Delsarte–Yudin bounds for 86 quaternionic lines on ℍP³ with the image-screened repulsion 1/r − 1/√(r² + 0.64)

N = 86 lines in quaternionic 4-space act as classical particles. Unit vectors x and y have the distance r = √(1 − |⟨x,y⟩|²). The energy E sums 1/r − 1/√(r² + 0.64) over all 3655 pairs, and E₀ is its minimum.

Bounds are rounded outwards (lower ones down, upper ones up). Gaps come from the printed bounds.

Write 1/r − 1/√(r² + 0.64) as f(t), with t = |⟨x,y⟩|². The zonal polynomials of ℍP³ are P₁ = (4t − 1)/3, P₂ = (15t² − 9t + 1)/7, P₃ = (55t³ − 55t² + 15t − 1)/14, P₄ = (1001t⁴ − 1430t³ + 660t² − 110t + 5)/126, … By the addition theorem, each structure factor S_k = 1 + (1/43) Σ_pairs P_k(t) is a sum of squares. For h = Σ c_k P_k,
E = 3698 c₀ − 43 h(1) + Σ_pairs (f − h) + 43 Σ_(k≥1) c_k S_k,
so E₀ ≥ 3698 c₀ − 43 h(1) if h ≤ f and c₁, c₂, … ≥ 0.

Where should h touch f? The uniform moments are ⟨t^j⟩ = 1/4, 1/12, 1/30, 1/66, … If S₁ to S_m vanished, a particle's 85 partners would have Σ t^j = 86⟨t^j⟩ − 1 = 41/2, 37/6, 28/15, 10/33, … up to j = m. Rule m, the Gauss or Radau quadrature for these sums, puts w partners at each root t of a polynomial. As f's derivatives are nonnegative, its Hermite interpolant there is an h ≤ f. Each has c_k ≥ 0, and proves E₀ ≥ 43 Σ w f. The last column is the rule's own 1 + Σ w P_(m+1)(t), which no real configuration can make negative. All entries are calculated from the unrounded t and w.
m | polynomial | t (w) | f(t) | lower bound | S_(m+1)
1 | 170t − 41 | 0.241 (85) | 0.3025 | 1105.4 | −2.6
2 | t(123t − 37) | 0 (16.85), 0.301 (68.15) | 0.2191, 0.3318 | 1131.06 | −0.046
3 | 435t² − 135t + 1 | 0.008 (17.73), 0.303 (67.27) | 0.2211, 0.3328 | 1131.32 | 2.1
At m = 4, the rule has a root outside (0, 1). Rule 3 has S₅ = 0.49, S₆ = 1.1, S₇ = 0.96, S₈ = 1.1, S₉ = 0.93, and nothing negative up to k = 16, so by duality those degrees add nothing.

For an explicit h of degree 3, round the nodes to 0.01, 0.01, 0.3, 0.3 (doubled where h is tangent). Calculated unrounded and shown to 5 decimals, f's divided differences are
order 0: 0.22178, 0.22178, 0.33136, 0.33136
order 1: 0.26733, 0.37787, 0.5314
order 2: 0.38118, 0.52939
order 3: 0.5111
h = 0.22178 + 0.26733(t − 0.01) + 0.38118(t − 0.01)² + 0.5111(t − 0.01)²(t − 0.3)
= 0.21913 + 0.26283t + 0.21763t² + 0.5111t³
= 0.32001 + 0.4205 P₁ + 0.34007 P₂ + 0.1301 P₃.
Here f − h = (t − 0.01)²(t − 0.3)² f⁽⁴⁾(ξ)/24 ≥ 0, h(1) = 1.2107 and E₀ ≥ 1131.3.

The best of 257 numerical descents has, numerically, 86 inequivalent sites, with t from 0.0001 to 0.423. Its verified energy gives 1131.32 ≤ E₀ ≤ 1133.15. Random positions average 1180.19, so the correlation energy (the amount that the upper bound saves) is 47.04. Relative to the correlation energy, the gap is 59% at degree 1, 4.4% at 2 and 3.9% at 3.

Of the remaining gap of 1.83, Σ (f − h) supplies 20.7% (all shares are uncertified, and from unrounded values). Here the trial's pairs are assigned to the relaxed optimum's nearest shell in t:
r | partners, relaxed | partners, trial | share of gap
0.835 | 67.3 | 66.35 | 18.7%
0.996 | 17.7 | 18.65 | 2.0%
The S_k supply 79.3%. Forbidding P_k at degree 3 adds the last column to the relative gap. A 0 means zero within the solvers' tolerance.
k | c_k | relaxed S_k | trial S_k | share of gap | loss
1 | 0.421 | 0 | 7.4×10⁻⁵ | 0.1% | 538%
2 | 0.341 | 0 | 0.0059 | 4.7% | 55%
3 | 0.130 | 0 | 0.24 | 74.5% | 0.54%

No slack term can exceed the gap, so a ground state has every r ≥ 0.24 (by interval bounds on the last f − h; the trial's least is 0.759) and S₁ ≤ 1.83/(43c₁) ≤ 0.11.